Do 4pσ and 4fδ cross in ArH¹⁸⁺?

An electron in ℝ³ has H = −½Δ − 18/r_A − 1/r_B in atomic units, with A and B fixed R apart. In ξ = (r_A+r_B)/R and η = (r_B−r_A)/R, the level 4pσ has axial angular momentum m = 0, 2 nodes in ξ and one node in η, and 4fδ has m = 2, no node in ξ and one node in η (the names are those of the united atom). Are their energies E(R) ever equal?

Bounds are rounded outwards (lower ones down, upper ones up). The column "apart by at least" and the percentage come from the printed bounds.

4pσ starts from charge 19's 4p as −361/32 − (1083/80)R². 3sσ and 4pσ never cross, so at large R they end at −18 (n = 3 on A) and −81/8 (n = 4 on A), 4pσ with parabolic numbers n₁ = 2, n₂ = 1. There it is about −81/8 − 1/R + 1/(3R²).
4fδ starts from charge 19's 4f as −361/32. 3dδ and 4fδ never cross, so at large R they end at −18 (n = 3 on A) and −81/8 (n = 4 on A), 4fδ with parabolic numbers n₁ = 0, n₂ = 1. There it is about −81/8 − 1/R − 1/(3R²).
These series put 4pσ lower at small R and 4fδ lower at large R.

With E = −2p²/R², 2r_Ar_B(H−E) is the sum of X = −∂(ξ²−1)∂ + m²/(ξ²−1) + p²(ξ²−1) − 19Rξ on ξ > 1 and Y = −∂(1−η²)∂ + m²/(1−η²) + p²(1−η²) − 17Rη on |η| < 1. 4pσ pairs X's third eigenvalue α with Y's second β, and 4fδ the lowest with the second. As α + β grows with p and vanishes at the level, a level is above a trial energy exactly when its α + β > 0 there. On Laguerre and Legendre series, X and Y are diagonal plus a sum of squares. Dropping the squares beyond a cut gives exact floors under α and β, and zeroing the coefficients beyond it gives ceilings.
At R = 0.2 and p = 0.476, 4pσ has α ≤ −2.696 and β ≤ 2.674, so α + β ≤ −0.022; 4fδ has α ≥ −12.09 and β ≥ 12.14, so α + β ≥ 0.05. So 4pσ < −2(0.476/0.2)² < 4fδ.
At R = 0.35 and p = 0.83, 4pσ has α ≥ −3.03 and β ≥ 3.07, so α + β ≥ 0.04; 4fδ has α ≤ −12.47 and β ≤ 12.45, so α + β ≤ −0.02. So 4fδ < −2(0.83/0.35)² < 4pσ.
Hence they cross between 0.2 and 0.35. At 0.35, cuts at N Laguerre and L Legendre terms give:
N | L | 4fδ | 4pσ | apart by at least | time
4 | 3 | [−12.2, −11.2] | [−12.7, −10.7] | overlap | 5 ms
5 | 5 | [−11.271, −11.269] | [−11.221, −11.199] | 0.048 | 6 ms
5 | 7 | [−11.2699, −11.2698] | [−11.2011, −11.2009] | 0.0687 | 6 ms

Bisecting [0.2, 0.35], with cuts that enclose each level to 1/30 of their difference before rounding:
R | 4pσ | 4fδ | lower | N, L (each the larger of the two levels')
0.3 | [−11.259, −11.258] | [−11.276, −11.274] | 4fδ | 5, 6
0.25 | [−11.317, −11.316] | [−11.279, −11.277] | 4pσ | 6, 6
0.28 | [−11.2823, −11.2821] | [−11.2762, −11.2761] | 4pσ | 5, 6
0.29 | [−11.2705, −11.2702] | [−11.2755, −11.2754] | 4fδ | 5, 6
0.285 | [−11.27622, −11.27621] | [−11.27584, −11.27583] | 4pσ | 5, 7
0.288 | [−11.2727, −11.2726] | [−11.2757, −11.2756] | 4fδ | 5, 7
0.286 | [−11.27504, −11.27503] | [−11.27577, −11.27576] | 4fδ | 5, 7
0.2855 | [−11.27563, −11.27562] | [−11.27581, −11.27580] | 4fδ | 5, 7
A crossing lies in [0.285, 0.2855], a range of 0.18%. The product RE falls as R grows, by the virial theorem, so the energy there is between 0.2855×(−11.276)/0.285 ≥ −11.296 and 0.285×(−11.276)/0.2855 ≤ −11.256, using long cuts for 4pσ's floor at 0.2855 and its ceiling at 0.285.

There, uncertified, 4pσ has kinetic energy 10.94, ⟨ξ⟩ = 3.20 and ⟨η⟩ = −0.02 in its eigenfunctions of X and Y, and 4fδ has 11.26, 5.28 and 0.01, so the slopes differ by 0.32/0.285 ≈ 1.1.

Since RE falls, on a stretch [x, y] the difference 4pσ − 4fδ is at least (y × 4pσ's floor at y − x × 4fδ's ceiling at x)/y:
on [0.785, 0.8], (0.785×11.14 − 0.8×10.87)/0.8 ≥ 0.0611;
on [0.77, 0.785], (0.77×11.14 − 0.785×10.88)/0.785 ≥ 0.0471;
on [0.755, 0.77], (0.755×11.15 − 0.77×10.89)/0.77 ≥ 0.0427;
on [0.741, 0.755], (0.741×11.16 − 0.755×10.9)/0.755 ≥ 0.0530;
on [0.727, 0.741], (0.727×11.16 − 0.741×10.9)/0.741 ≥ 0.0491;
on [0.714, 0.727], (0.714×11.17 − 0.727×10.91)/0.727 ≥ 0.0602;
on [0.701, 0.714], (0.701×11.17 − 0.714×10.92)/0.714 ≥ 0.0466;
on [0.35, 0.3514], (0.35×11.269 − 0.3514×11.2)/0.3514 ≥ 0.0241.
With 62 more such stretches, not shown, that excludes a crossing from 0.35 to 0.8.